Ising model on the spinel cation lattice, with J₁, J₂, J₃, J₅, J₅′ and J₆

The infinite spinel cation lattice has sites (1,1,−3), (3,−1,−1) of type A and (0,0,0), (2,2,0), (2,0,2), (0,2,2) of type B, repeated with periods (4,4,0), (4,0,4) and (0,4,4), with metric R² = x² + y² + z². Each site has a spin σ = ±1, and H = Σ J σᵢσⱼ, counting each pair once, with couplings labelled by symmetry class.

class | R² | example | pairs per site
1 | 8 | (0,0,0) to (2,2,0), B–B | 2
2 | 11 | (−3,1,1) to (0,0,0), A–B | 4
3 | 12 | (−1,3,−1) to (−3,1,1), A–A | 2/3
5 | 27 | (5,1,1) to (0,0,0), A–B | 4
5′ | 27 | (3,3,3) to (0,0,0), A–B, Δz = ±3 | 4/3
6 | 32 | (1,−3,1) to (−3,1,1), A–A | 2

Bound the ground-state energy per site, E₀, for (J₁, J₂, J₃, J₅, J₅′, J₆) = (20, −4, 16, −6, 5, −4), (3, 1, 2, 1, 1, 3) and (−4, 2, 2, −1, 1, 1).

With spatial averages C = ⟨σᵢσⱼ⟩, the energy per site is E = 2J₁C₁ + 4J₂C₂ + (2/3)J₃C₃ + 4J₅C₅ + (4/3)J₅′C₅′ + 2J₆C₆. An inequality that holds in every state of a small cluster can be averaged over all the cluster's symmetry images. That makes it a linear constraint on these moments in any configuration, periodic or not. Below, a, b, c, … are the values on a cluster's sites, in order, and brackets give the classes of their pairs. Each step adds a constraint that the last optimum violates, and minimizes E again. The steps were picked from a wider search, with the final certificate known.

For (20, −4, 16, −6, 5, −4), E = 40C₁ − 16C₂ + (32/3)C₃ − 24C₅ + (20/3)C₅′ − 8C₆. Term by term, E ≥ −316/3 at the moments (C₁, C₂, C₃, C₅, C₅′, C₆) = (−1, 1, −1, 1, −1, 1).
On the equilateral triangle a (0,0,0), b (2,2,0), c (2,0,2) [all pairs in class 1], ⟨(a+b+c)²⟩ = 3 + 6C₁ ≥ 1, as the sum is odd, so L₁ = 1 + 3C₁ ≥ 0. It was −2 at the last optimum; now linear programming gives E ≥ −236/3 at (−1/3, 1, −1, 1, −1, 1).
On the triangle a (3,−1,−1), b (0,0,0), c (5,1,1) [ab in class 2; ac in 3; bc in 5], (a−b+c)² ≥ 1 gives L₂ = 1 − C₂ + C₃ − C₅ ≥ 0. It was −2; now E ≥ −172/3 at (−1/3, 1, 1, 1, −1, 1).
On (3,−1,−1), (0,0,0), (3,3,3) [ab in 2; bc in 5′; ac in 6], (b+c−a)² ≥ 1 gives L₃ = 1 − C₂ + C₅′ − C₆ ≥ 0. It was −2; now E ≥ −140/3 at (−1/3, −1, −1, 1, −1, 1).
On (0,0,0), (5,1,1), (0,2,2) [ac in 1; ab, bc in 5], (a−b+c)² ≥ 1 gives L₄ = 1 + C₁ − 2C₅ ≥ 0. It was −4/3; now E ≥ −332/9 at (−1/3, −1/3, −1, 1/3, −1/3, 1).
On (0,0,0), (1,−3,1), (5,1,1) [ab in 2; ac in 5; bc in 6], (a+b−c)² ≥ 1 gives L₅ = 1 + C₂ − C₅ − C₆ ≥ 0. It was −2/3; now E ≥ −36 at (−1/3, 1/3, −1/3, 1/3, 1/3, 1).
On a (0,0,0), b (2,2,0), c (−3,1,1), d (2,0,2), e (0,2,2) [ab, ad, ae, bd, be, de in 1; ac, ce in 2; bc, cd in 5], ⟨(a+b−c+d+e)²⟩ = 5 + 12C₁ − 4C₂ − 4C₅ ≥ 1, so L₆ = 1 + 3C₁ − C₂ − C₅ ≥ 0. It was −2/3, but (−1/3, −1/3, −1, 1/3, −1, 1/3) still reaches −36.
On a (3,−1,−1), b (0,0,0), c (2,2,0), d (2,0,2), e (0,2,2) [bc, bd, be, cd, ce, de in 1; ab, ac, ad in 2; ae in 5′], ⟨(a+b+c+d+e)²⟩ = 5 + 12C₁ + 6C₂ + 2C₅′ ≥ 1, so L₇ = 2 + 6C₁ + 3C₂ + C₅′ ≥ 0. It was −2; now E ≥ −290/9 at (−2/9, −1/18, −2/3, 7/18, −1/2, 5/9).
The certificate is E + 290/9 = (32/3)L₂ + (43/9)L₃ + (1/3)L₄ + (29/9)L₅ + (85/9)L₆ + (17/9)L₇, in which no term is negative. From above, a search of periodic cells suggests σ = −1 only at (2,2,−8), (1,5,−7), (2,0,−6), (0,2,−6), (1,1,−3), (0,−2,−2), (−2,0,−2), (−1,3,−1), (2,0,2), (0,2,2), (3,3,3), (−2,2,4), (−1,3,7), (0,0,8), (2,2,8), (−2,2,12), (0,4,12), (1,1,13), with periods (4,4,0), (4,−4,0), (0,0,24) (36-site cell). Per cell 44 of 72, 76 of 144, 20 of 24, 44 of 144, 36 of 48 and 16 of 72 pairs are antiparallel, which matches the optimum, so E₀ = −290/9.
Relative to the ordering energy (a uniformly random configuration’s energy minus this one’s), 290/9, the gap went 227%, 144%, 78%, 45%, 14%, 12%, 12%, 0, and dropping one constraint reopens it to 11% (L₂), 16% (L₃), 0.69% (L₄), 5.0% (L₅), 12% (L₆) or 12% (L₇). For general couplings the multipliers are 2J₃/3 on L₂, (9J₅′ − J₁ − 5J₂ − J₃ − J₅ − 2J₆)/9 on L₃, (J₂ + 3J₅′ + 4J₆ − J₁ − J₃ − 7J₅)/3 on L₄, (J₁ + 5J₂ + J₃ + J₅ − 9J₅′ − 16J₆)/9 on L₅, (5J₁ − 11J₂ − J₃ + 5J₅ − 9J₅′ − 8J₆)/9 on L₆ and (J₁ + 5J₂ + J₃ + J₅ + 3J₅′ + 2J₆)/9 on L₇. Varying J₅ alone, the proof holds for −23 ≤ J₅ ≤ −41/7. Below −23 the structure is beaten by σ = +1 everywhere, with moments (1, 1, 1, 1, 1, 1). Above −41/7 it is beaten by σ = −1 only where x ≡ 0, 3 mod 4 (6-site cell), with moments (−1/3, 0, −1, 0, 0, 1).

For (3, 1, 2, 1, 1, 3), E = 6C₁ + 4C₂ + (4/3)C₃ + 4C₅ + (4/3)C₅′ + 6C₆. With L₁ to L₇, E ≥ −44/3 at (1/3, −1, −1, −1, −1, −1).
On (1,1,−3), (1,−3,1), (−3,1,1) [all pairs in class 6], (a+b+c)² ≥ 1 gives L₈ = 1 + 3C₆ ≥ 0. It was −2; now E ≥ −32/3 at (1/3, −1, −1, −1, −1, −1/3).
On the sites of L₄, (a+b+c)² ≥ 1 gives L₉ = 1 + C₁ + 2C₅ ≥ 0. It was −2/3; now E ≥ −28/3 at (1/3, −1, −1, −2/3, −1, −1/3).
On (−1,3,−1), (0,0,0), (−3,1,1) [ab, bc in 2; ac in 3], (a+b+c)² ≥ 1 gives L₁₀ = 1 + 2C₂ + C₃ ≥ 0. It was −2; now E ≥ −22/3 at (−1/6, 0, −1, −5/12, −1, −1/3).
On (0,0,0), (2,2,0), (−1,−1,3) [ab in 1; ac in 2; bc in 5′], (a+b+c)² ≥ 1 gives L₁₁ = 1 + C₁ + C₂ + C₅′ ≥ 0. It was −1/6; now E ≥ −36/5 at (−1/5, 0, −1, −2/5, −4/5, −1/3).
On a (0,0,0), b (5,1,1), c (1,5,1), d (3,3,3), e (1,1,5) [bd, cd, de in 3; ab, ac, ae in 5; ad in 5′; bc, be, ce in 6], ⟨(a+b+c+d+e)²⟩ = 5 + 6C₃ + 6C₅ + 2C₅′ + 6C₆ ≥ 1, so L₁₂ = 2 + 3C₃ + 3C₅ + C₅′ + 3C₆ ≥ 0. It was −4; now E ≥ −292/45 at (1/15, −2/3, 1/3, −8/15, −2/5, −1/3).
On the centred tetrahedron a (5,−3,−3), b (1,1,−3), c (3,−1,−1), d (1,−3,1), e (5,1,1) [ac, bc, cd, ce in 3; ab, ad, ae, bd, be, de in 6], ⟨(a+b−c+d+e)²⟩ = 5 − 8C₃ + 12C₆ ≥ 1, so L₁₃ = 1 − 2C₃ + 3C₆ ≥ 0. It was −2/3; now E ≥ −92/15 at (−2/15, −1/2, 0, −13/30, 3/10, −1/3).
On a (1,1,−3), b (0,0,0), c (2,2,0), d (1,−3,1), e (5,1,1), f (2,0,2), g (0,2,2) [bc, bf, bg, cf, cg, fg in 1; ab, ac, bd, ce, df, ef in 2; af, ag, be, cd, dg, eg in 5; ad, ae, de in 6], ⟨(a+b+c+d+e+f+g)²⟩ = 7 + 12C₁ + 12C₂ + 12C₅ + 6C₆ ≥ 1, so L₁₄ = 1 + 2C₁ + 2C₂ + 2C₅ + C₆ ≥ 0. It was −22/15; now E ≥ −14/3 at (−1/3, 1/6, 0, −1/6, −1/2, −1/3).
The certificate is E + 14/3 = (2/3)L₇ + (2/3)L₈ + (2/3)L₁₂ + (1/3)L₁₃ + L₁₄. Take σ = −1 only at (1,1,−3), (3,−1,−1), (−2,−2,0), (0,0,0), (2,2,0), (5,1,1), (4,−2,2), (−1,−1,3), (4,0,4), (−2,2,4), (0,4,4), (0,−2,6), with periods (8,0,0), (0,8,0), (4,4,8) (24-site cell). Per cell 32 of 48, 40 of 96, 8 of 16, 56 of 96, 24 of 32 and 32 of 48 pairs are antiparallel, which matches the optimum, so E₀ = −14/3.
Relative to the ordering energy, 14/3, the gap went 214%, 129%, 100%, 57%, 54%, 39%, 31%, 0, and dropping one constraint reopens it to 10% (L₇), 14% (L₈), 43% (L₁₂), 4.8% (L₁₃) or 31% (L₁₄). The simpler choice of σ = −1 only where 5x + 3y + z ≡ 0, 5, 11, 16 mod 24 (18-site cell) has moments (−1/3, 2/9, 1/3, −2/9, −2/3, −1/9), so the certificate's nonzero terms are L₈ = 2/3, L₁₂ = 4/3 and L₁₄ = 2/9, and it lies (2/3)·(2/3) + (2/3)·(4/3) + 2/9 = 14/9 above the lower bound.

For (−4, 2, 2, −1, 1, 1), E = −8C₁ + 8C₂ + (4/3)C₃ − 4C₅ + (4/3)C₅′ + 2C₆. With L₁ to L₁₄, E ≥ −52/3 at (1, −1/2, 0, 5/6, −1, −1/3).
On (0,0,0), (2,2,0), (−3,1,1) [ab in 1; ac in 2; bc in 5], (a−b+c)² ≥ 1 gives L₁₅ = 1 − C₁ + C₂ − C₅ ≥ 0. It was −4/3; now E ≥ −82/7 at (1, −5/7, 3/7, −5/7, −1, −1/21).
On (0,0,0), (1,−3,1), (−3,1,1) [ab, ac in 2; bc in 6], (a+b+c)² ≥ 1 gives L₁₆ = 1 + 2C₂ + C₆ ≥ 0. It was −10/21; now E ≥ −302/27 at (1, −5/9, 1/9, −5/9, −1, 1/9).
On (0,0,0), (5,1,1), (3,3,3) [bc in 3; ab in 5; ac in 5′], (a+b+c)² ≥ 1 gives L₁₇ = 1 + C₃ + C₅ + C₅′ ≥ 0. It was −4/9; now E ≥ −54/5 at (1, −2/5, 1/5, −2/5, −4/5, −1/5).
On a (−3,−3,−3), b (1,1,−3), c (0,0,0), d (1,−3,1), e (−3,1,1) [bc, cd, ce in 2; ac in 5′; ab, ad, ae, bd, be, de in 6], ⟨(a+b+c+d+e)²⟩ = 5 + 6C₂ + 2C₅′ + 12C₆ ≥ 1, so L₁₈ = 2 + 3C₂ + C₅′ + 6C₆ ≥ 0. It was −6/5; now E ≥ −32/3 at (1, −1/2, 0, −1/2, −1/2, 0).
On a (0,0,0), b (6,6,0), c (5,1,1), d (1,5,1), e (3,3,3), f (1,1,5), g (5,5,5), k (6,0,6), l (0,6,6), add these lines, whose means follow the arrows:
  5(ce + de + ef + eg) → 20C₃
  3(ac + ad + af + bc + bd + bg + ck + dl + fk + fl + gk + gl) → 36C₅
  3(ae + be + ek + el) → 12C₅′
  4(cd + cf + cg + df + dg + fg) → 24C₆
Over 2⁹ states the least sum is −20, so L₁₉ = 5 + 5C₃ + 9C₅ + 3C₅′ + 6C₆ ≥ 0. It was −1; now E ≥ −138/13 at (1, −7/13, 5/13, −7/13, −11/13, 1/13).
On the sites of L₁₁, (b+c−a)² ≥ 1 gives L₂₀ = 1 − C₁ − C₂ + C₅′ ≥ 0. It was −4/13; now E ≥ −158/15 at (1, −3/5, 1/5, −3/5, −3/5, 1/5).
The certificate is E + 158/15 = (88/15)L₁₅ + (6/5)L₁₆ + (2/3)L₁₇ + (2/15)L₁₉ + (4/15)L₂₀ + (28/15)(1 − C₁). Take σ = −1 only where 2x + z ≡ 1, 3, 5, 7 mod 10 (30-site cell). Per cell 0 of 60, 96 of 120, 8 of 20, 96 of 120, 32 of 40 and 24 of 60 pairs are antiparallel, which matches the optimum, so E₀ = −158/15.
Relative to the ordering energy, 158/15, the gap went 65%, 11%, 6.2%, 2.5%, 1.3%, 0.78%, 0, and dropping one constraint reopens it to 42% (L₁₅), 4.1% (L₁₆), 1.3% (L₁₉) or 0.78% (L₂₀). Dropping just L₁₇ costs nothing. As C₆ = 1/5 + (4/5)L₁₅ − (1/5)L₁₆ − L₁₇ + (1/5)L₁₉ + (2/5)L₂₀ − (6/5)(1 − C₁), any configuration within ε of E₀ has 1/5 − (3/2)ε ≤ C₆ ≤ 1/5 + (3/2)ε.

The searches whose results were kept took 1 s.